The size of the ground state of the Lorentzian-screened Coulomb potential, from energies alone

In the continuum in three dimensions, H = −½∇² + V(r) in atomic units, with V(r) = −1/(r(1 + 0.0005r²)). Without its wavefunction, bound the ground state's kinetic energy ⟨T⟩, ⟨r²⟩, ⟨1/r⟩, the probability P of r < 1.5, and the polarizability α, defined by the second-order shift −½αF² under a potential Fz. Each gap is relative to the middle of its interval.

Bounds are rounded outwards (lower ones down, upper ones up), and the least transition energy Δ is rounded down. Gaps and other percentages come from the printed numbers.

Validated node counts give −0.4992523 < E < −0.4992522 for the ground state, and put the lowest p level above −0.1225635. So every dipole transition costs at least Δ = 0.376688. The Thomas–Reiche–Kuhn sum Σ(Eₙ − E)|⟨n|z|0⟩|² = 0.5 then gives ⟨r²⟩ ≤ 1.5/Δ ≤ 3.9821 and ⟨T⟩ ≥ 3Δ/4 ≥ 0.28251 (Bertlmann–Martin).

For any f, the ground-state energy E(δ) of H + δf is concave in δ, with slope ⟨f⟩ at 0. So ⟨f⟩ lies between (E(δ) − E)/δ and (E − E(−δ))/δ, which need only lower bounds on E(±δ) and the upper bound on E. A numerical wavefunction was used to choose the size of δ, but any δ gives valid bounds.

For f = T, which changes the mass:
δ | E(δ) above | lower | E(−δ) above | upper | gap
0.1 | −0.4538 | 0.45 | −0.5549 | 0.56 | 22%
0.02 | −0.489434 | 0.490 | −0.509472 | 0.511 | 4.2%
0.004 | −0.4972573 | 0.4987 | −0.5012633 | 0.5028 | 0.82%

For f = r², H − δf is unbounded below, which gives no upper bound:
δ | E(δ) above | lower
0.02 | −0.44725 | 2.60
0.004 | −0.487723 | 2.88
0.0008 | −0.4968774 | 2.968

For f = 1/r:
δ | E(δ) above | lower | E(−δ) above | upper | gap
0.05 | −0.450464 | 0.975 | −0.550538 | 1.026 | 5.1%
0.01 | −0.489295 | 0.995 | −0.509310 | 1.006 | 1.1%
0.002 | −0.4972528 | 0.9997 | −0.5012558 | 1.0018 | 0.21%

For P, f is 1 inside r = 1.5 and 0 outside:
δ | E(δ) above | lower | E(−δ) above | upper | gap
0.1 | −0.44436 | 0.548 | −0.55958 | 0.604 | 9.7%
0.02 | −0.487814 | 0.571 | −0.510908 | 0.583 | 2.1%
0.004 | −0.4969471 | 0.5762 | −0.5015662 | 0.5785 | 0.40%

From ⟨T⟩ ≤ 0.5028, Heisenberg's inequality gives ⟨r²⟩ ≥ 1.125/⟨T⟩ ≥ 2.2374, and its Coulomb version gives ⟨1/r⟩ ≤ √(⟨T⟩/0.5) ≤ 1.0028. The first is exact for a Gaussian and the second for an exponential. At the uncertified true values, ⟨T⟩ ≈ 0.50074, ⟨r²⟩ ≈ 2.9933 and ⟨1/r⟩ ≈ 1.0007, these two inequalities miss by 25% and at most 0.02%, while the sum rule misses ⟨r²⟩ by 33% and ⟨T⟩ by 44%.

Altogether 2.968 ≤ ⟨r²⟩ ≤ 3.9821. Since α = 2Σ|⟨n|z|0⟩|²/(Eₙ − E), Cauchy–Schwarz with the sum rule gives α ≥ ⟨r²⟩²/2.25 ≥ 3.9 (Kirkwood), and replacing each denominator by Δ gives α ≤ 2⟨r²⟩/(3Δ) ≤ 7.1.

The same steps for other parameters, each with its own small δ:
- V = −1/(r(1 + 0.004r²)) has Δ = 0.38612 and 0.2895 ≤ ⟨T⟩ ≤ 0.5077, so 2.215 ≤ ⟨r²⟩ ≤ 3.885, which miss the uncertified 2.9516 by 25% and 32%. Concavity gives ⟨r²⟩ ≥ 2.928, so 3.81 ≤ α ≤ 6.71.
- V = −1/(r(1 + 0.02r²)) has Δ = 0.40745 and 0.3055 ≤ ⟨T⟩ ≤ 0.5247, so 2.144 ≤ ⟨r²⟩ ≤ 3.682, which miss the uncertified 2.8258 by 24% and 30%. Concavity gives ⟨r²⟩ ≥ 2.805, so 3.49 ≤ α ≤ 6.03.
- V = −1/(r(1 + 0.1r²)) has Δ = 0.39343 and 0.2950 ≤ ⟨T⟩ ≤ 0.5592, so 2.011 ≤ ⟨r²⟩ ≤ 3.813, which miss the uncertified 2.6616 by 24% and 43%. Concavity gives ⟨r²⟩ ≥ 2.643, so 3.10 ≤ α ≤ 6.47.
- V = −1/(r(1 + 0.5r²)) has Δ = 0.19626 and 0.1471 ≤ ⟨T⟩ ≤ 0.5094, so 2.208 ≤ ⟨r²⟩ ≤ 7.643, which miss the uncertified 3.3409 by 34% and 129%. Concavity gives ⟨r²⟩ ≥ 3.325, so 4.91 ≤ α ≤ 26.0.